The first electron miniband of a CdZnSe/ZnSe superlattice with five layers in 9.5 nm

At zero in-plane momentum, an electron's envelope u(z) has H = −(d/dz) p (d/dz) + V, with p = (38.1/m) meV nm² for a relative mass m. These model layers repeat without end:

layer | material | d (nm) | V (meV) | m
1 | ZnSe | 2.5 | 250 | 0.16
2 | Cd0.3Zn0.7Se | 2.5 | 0 | 0.14
3 | ZnSe | 0.8 | 250 | 0.16
4 | Cd0.3Zn0.7Se | 2.5 | 0 | 0.14
5 | Cd0.15Zn0.85Se | 1.2 | 120 | 0.15

Enclose miniband 1 for all Bloch vectors, in meV.

All bounds are rounded outwards (lower ones down, upper ones up). Widths, gaps and percentages come from the printed bounds.

A free (Neumann) cut lets u jump, so it can only lower the levels. A hard (Dirichlet) one forces u = 0, and can only raise them. Neither leaves any dependence on the Bloch vector. Cutting all five interfaces leaves boxes with levels V + p(jπ/d)², from j = 0 if free and j = 1 if hard. Here p ≈ 238.1, 272, 238.1, 272, 254 and pπ²/d² ≈ 376, 430, 3672, 430, 1741. Rounded outwards, the free levels start 0, 0 and the hard ones 430, 430.

Cutting through the middles of layers 1 and 3 leaves two wells.

between layers | lowest free levels ≥ | lowest hard levels ≤
1 and 3 | 73.6 | 176.3
3 and 1 | 67.4, 253.8 | 134.4, 449.3

Sorted, these put miniband 1 in [67.4, 134.4] and miniband 2 above 73.6, which doesn't separate them.

Each level is certified by a count. A layer's solution with end values u and w gives ⟨H − E⟩ = a(u² + w²) − 2buw, where q = √(|E − V|/p), a = pq cot qd and b = pq/sin qd (hyperbolic if E < V). Adding these forms gives an exact Schur complement, a cyclic matrix in which neighbouring interfaces couple by −b (the last by +b if u is antiperiodic). So the levels below E number Σ ⌊qd/π⌋, over layers with E > V, plus that matrix's negative pivots (Wittrick–Williams).

By Floquet theory the bottom of miniband 1 is the first periodic level. At E = 70.5, with p and q unrounded in the later columns:

layer | E − V | q | qd | a | b
1 | −179.5 | 0.8682 | 2.171 | 212.200 | 47.808
2 | 70.5 | 0.5090 | 1.272 | 42.599 | 144.916
3 | −179.5 | 0.8682 | 0.695 | 344.051 | 275.005
4 | 70.5 | 0.5090 | 1.272 | 42.599 | 144.916
5 | −49.5 | 0.4415 | 0.530 | 231.106 | 202.081

From the interface before layer 1, the diagonal is 443.306, 254.799, 386.650, 386.650, 273.705 and the corner entry −202.081. These rounded entries have pivots 443, 250, 303, 137, 0.13, of the same signs as the exact ones, so the count is 0 + 0 = 0 and the bottom is above 70.5.

The top of miniband 1 is the first antiperiodic level. At E = 77.3:

layer | E − V | q | qd | a | b
1 | −172.7 | 0.8516 | 2.129 | 208.61 | 48.94
2 | 77.3 | 0.5330 | 1.332 | 35.25 | 149.26
3 | −172.7 | 0.8516 | 0.681 | 342.34 | 275.82
4 | 77.3 | 0.5330 | 1.332 | 35.25 | 149.26
5 | −42.7 | 0.4100 | 0.492 | 228.48 | 203.36

From the interface before layer 1, the diagonal is 437.09, 243.86, 377.59, 377.59, 263.73 and the corner entry 203.36. These rounded entries have pivots 437, 238, 284, 110, −0.73, of the same signs as the exact ones, so the count is 0 + 1 = 1 and the top is below 77.3.

Bisecting on the same count gives the levels for each choice of cut:

cut at | bottom ≥ | top ≤ | excess over the last row's width | time
every interface | 0 | 430 | 6308% | –
every barrier | 67.4 | 134.4 | 899% | 0.2 s
middle of layer 1 only | 70.24 | 77.40 | 6.7% | 68 ms on average
middle of layer 2 only | 63.0 | 96.1 | 393% | –
middle of layer 3 only | 68.2 | 125.6 | 755% | –
middle of layer 4 only | 67.8 | 111.2 | 547% | –
middle of layer 5 only | 54.3 | 88.8 | 414% | –
no cut | 70.51 | 77.22 | – | 61 ms

The free cut in layer 3 loses about 2.3 at the bottom. Adding γu² just after it and subtracting γu² just before it changes nothing in the uncut crystal, but makes the bound 69.81 at γ = 8.6, 70.51 at γ = 17 and 67.29 at γ = 35 meV nm. These γ are chosen from the uncut crystal's edge state, as about half, once and twice its p(du/dz)/u ≈ 17.3 there.

With no cut, the bottom is also at most 70.52 and the top at least 77.21, so the width lies in [6.69, 6.71]. Miniband 2 starts in [131.75, 131.76], so the gap above lies in [54.53, 54.55].